Bounds on the magnetization curve of the mixed-spin (1/2, 1) Heisenberg antiferromagnet on a 1/3-depleted simple cubic lattice, J = (2/3, 1, 1/3)

Spins 1/2 (A and C sites) and 1 (B sites) sit on an infinite simple cubic lattice with 1/3 of its sites removed. Its 3D cell has four sites (A, B1, B2, C), and B2(1,0,0) is B2 shifted by (1,0,0) cells. Each cell's eight bonds form three symmetry classes:
class 1, J₁ = 2/3: B1–B2, B1–B2(1,0,0) (making chains)
class 2, J₂ = 1: A–B1(0,0,−1), A–B1(−1,0,−1), A–B2, A–B2(−1,0,0) (making one-dimensional strands)
class 3, J₃ = 1/3: A–C, A–C(0,1,0) (making chains)
H = Σ J Sᵢ·Sⱼ − h Σ Sᶻᵢ counts each bond once, with ħ = 1. Bound the ground-state energy per site e at every h ≥ 0, and the field h* at which all spins become polarized.

Decimal bounds and ranges are rounded outwards (lower ends down, upper ends up). Gaps come from the rounded bounds.

Let c₁, c₂, c₃ be the mean of ⟨S·S⟩ over each class, and m that of ⟨Sᶻ⟩, which by site letter is m = (1/4)m(A) + (1/2)m(B) + (1/4)m(C). Then e = (1/3)c₁ + c₂ + (1/6)c₃ − hm. A piece with total spin T has Tᶻ ≤ T, so any rising line under its levels, plotted against T, is an operator inequality in Tᶻ. Averaged over the piece's symmetry copies, it holds for these means in any state. S₁, S₂, … are a piece's spins as listed, and a sum of spins shares its letter with its quantum number.

The bond B1–B2 has levels −2, −1, 1 at T = 0, 1, 2, so c₁ ≥ max[−2, 2m(B) − 2, 4m(B) − 3].
The bond A–B1(0,0,−1) has levels −1, 1/2 at T = 1/2, 3/2, so c₂ ≥ max[−1, (3/2)m(A) + (3/2)m(B) − 7/4].
The bond A–C has levels −3/4, 1/4 at T = 0, 1, so c₃ ≥ max[−3/4, m(A) + m(C) − 3/4].
(a) On the four-arm star {A, B2, B1(0,0,−1), B2(−1,0,0), B1(−1,0,−1)}, K = S₂+S₃+S₄+S₅ and T = S₁+K give S₁·K = (1/2)T(T+1) − (1/2)K(K+1) − 3/8. Its lowest level for each T is −1, −3/2, −2, −5/2, 2 at T = 1/2, 3/2, 5/2, 7/2, 9/2, and Tᶻ averages to m(A) + 4m(B). So
  4c₂ ≥ max[−5/2, (9/2)m(A) + 18m(B) − 73/4].
(b) On the square {A, B1(−1,0,0), B2, B2(−1,0,0)} (opposite corners first), K = S₁+S₂, L = S₃+S₄ and T = K+L give K·L = (1/2)T(T+1) − (1/2)L(L+1) − (1/2)K(K+1). Its lowest level for each T is −9/2, −3, −1/2, 3 at T = 1/2, 3/2, 5/2, 7/2, and Tᶻ averages to m(A) + 3m(B). So
  2c₁ + 2c₂ ≥ max[−9/2, (3/2)m(A) + (9/2)m(B) − 21/4, (5/2)m(A) + (15/2)m(B) − 27/4, (7/2)m(A) + (21/2)m(B) − 37/4].
(c) On the square {A, A(1,0,0), B2, B1(0,0,−1)} (opposite corners first), K = S₁+S₂, L = S₃+S₄ and T = K+L give K·L = (1/2)T(T+1) − (1/2)L(L+1) − (1/2)K(K+1). Its lowest level for each T is −2, −3, −1, 2 at T = 0, 1, 2, 3, and Tᶻ averages to 2m(A) + 2m(B). So
  4c₂ ≥ max[−3, 4m(A) + 4m(B) − 5, 6m(A) + 6m(B) − 7].
(d) On the two-arm star {A, C, C(0,1,0)}, K = S₂+S₃ and T = S₁+K give S₁·K = (1/2)T(T+1) − (1/2)K(K+1) − 3/8. Its lowest level for each T is −1, 1/2 at T = 1/2, 3/2, and Tᶻ averages to m(A) + 2m(C). So
  2c₃ ≥ max[−1, (3/2)m(A) + 3m(C) − 7/4].

Minimizing e under these, with c₁ ≤ 1, c₂ ≤ 1/2, c₃ ≤ 1/4, |m(A)| ≤ 1/2, |m(B)| ≤ 1 and |m(C)| ≤ 1/2, gives a broken line:
h | optimal c₁, c₂, c₃ | optimal m(A), m(B), m(C) | e ≥
0 to 1 | −13/8, −5/8, −1/2 | −1/16, 3/16, 9/32 | −5/4 − (19/128)h
1 to 3/2 | −13/8, −5/8, −11/64 | −1/16, 3/16, 1/2 | −153/128 − (13/64)h
3/2 to 17/6 | −7/8, −5/8, 1/64 | 3/16, 7/16, 1/2 | −117/128 − (25/64)h
17/6 to 191/42 | −1/4, −5/8, −11/64 | −1/16, 11/16, 1/2 | −283/384 − (29/64)h
191/42 to 29/6 | 0, −1/4, 1/16 | 1/4, 3/4, 1/2 | −23/96 − (9/16)h
29/6 to 19/3 | 7/9, −1/4, −1/12 | 1/18, 17/18, 1/2 | −1/216 − (11/18)h
above 19/3 | 1, 1/2, 1/4 | 1/2, 1, 1/2 | 7/8 − (3/4)h
As e is concave in h, and its slope is at least −3/4, only the corners need proof, each by a positive combination of the inequalities. For example:
  h = 0: e = (2/3)c₂ + (1/3)(c₁ + c₂) + (1/6)c₃ ≥ −5/12 − 3/4 − 1/12 = −5/4
  h = 17/6: e = (11/24)(−m(C)) + (1/2)c₂ + (1/12)(4c₁ + 4c₂ − 5m(A) − 15m(B)) + (1/6)(c₂ − m(A) − m(B)) + (1/24)(4c₃ − 3m(A) − 6m(C)) ≥ −11/48 − 5/16 − 9/8 − 5/24 − 7/48 = −97/48
  h = 19/3: e = (4/3)(−m(C)) + (1/3)(c₁ − 4m(B)) + (4/9)(2c₂ − 3m(A) − 3m(B)) + (1/72)(8c₂ − 9m(A) − 36m(B)) + (1/24)(4c₃ − 3m(A) − 6m(C)) ≥ −2/3 − 1 − 14/9 − 73/144 − 7/48 = −31/8

Trial states give upper bounds. In the cone state the spins have azimuth 0° at A, 0° at B1, 180° at B2, 180° at C, advancing by 0°, 0° and 180° per cell along the axes, and one polar angle θ. So e ≤ −(7/8) sin²θ + (7/8) cos²θ − (3/4)h cos θ, which is least at cos θ = (3/14)h, up to 1.
State 1 has A down and the rest up: c₁ = 1, c₂ = −1/2, c₃ = −1/4 and m = 1/2, so e ≤ −5/24 − (1/2)h.
State 2 has all spins up: c₁ = 1, c₂ = 1/2, c₃ = 1/4 and m = 3/4, so e ≤ 7/8 − (3/4)h.

The pieces are added one at a time below. Gaps are relative to 0.875, the size of the trial energy at h = 0. The last column is what the inequalities allow once e is at most the trial energy, before that is rounded.
h | e ≥ from bonds | with (a) | with (b) | with (c) | with (d) | e ≤ | gap | m over its saturated value
0 | −1.792 | −1.417 | −1.292 | −1.292 | −1.250 | −0.875 (cone) | 43% | ≤ 0.54
1 | −1.875 | −1.500 | −1.422 | −1.422 | −1.399 | −0.955 (cone) | 51% | ≤ 0.70
2 | −2.125 | −1.834 | −1.709 | −1.709 | −1.696 | −1.208 (state 1) | 56% | ≤ 0.83
3 | −2.500 | −2.271 | −2.150 | −2.120 | −2.097 | −1.708 (state 1) | 44% | 0.20 to 0.87
4 | −2.875 | −2.709 | −2.660 | −2.573 | −2.550 | −2.208 (state 1) | 39% | 0.37 to 0.96
5 | −3.292 | −3.181 | −3.181 | −3.079 | −3.061 | −2.875 (state 2) | 21% | 0.52 to 1.00
6 | −3.792 | −3.723 | −3.723 | −3.690 | −3.672 | −3.625 (state 2) | 5.4% | 0.76 to 1.00

Above h = 19/3 the lower bound equals the polarized state's energy, so h* ≤ 19/3. The cone is lower than that state up to h = 14/3. Small tilts εu, with u = 5, 2, −2, 0 on A, B1, B2, C and reversed with each step along the third axis, do better. As Σ(uᵢ − uⱼ)² is 32, 196 and 50 by class, they change a cell's energy by ε²/2 times hΣSᵢuᵢ² − ΣJSᵢSⱼ(uᵢ − uⱼ)² = (41/2)h − 247/2, which is negative for h < 247/41. So 6.024 ≤ h* ≤ 6.334.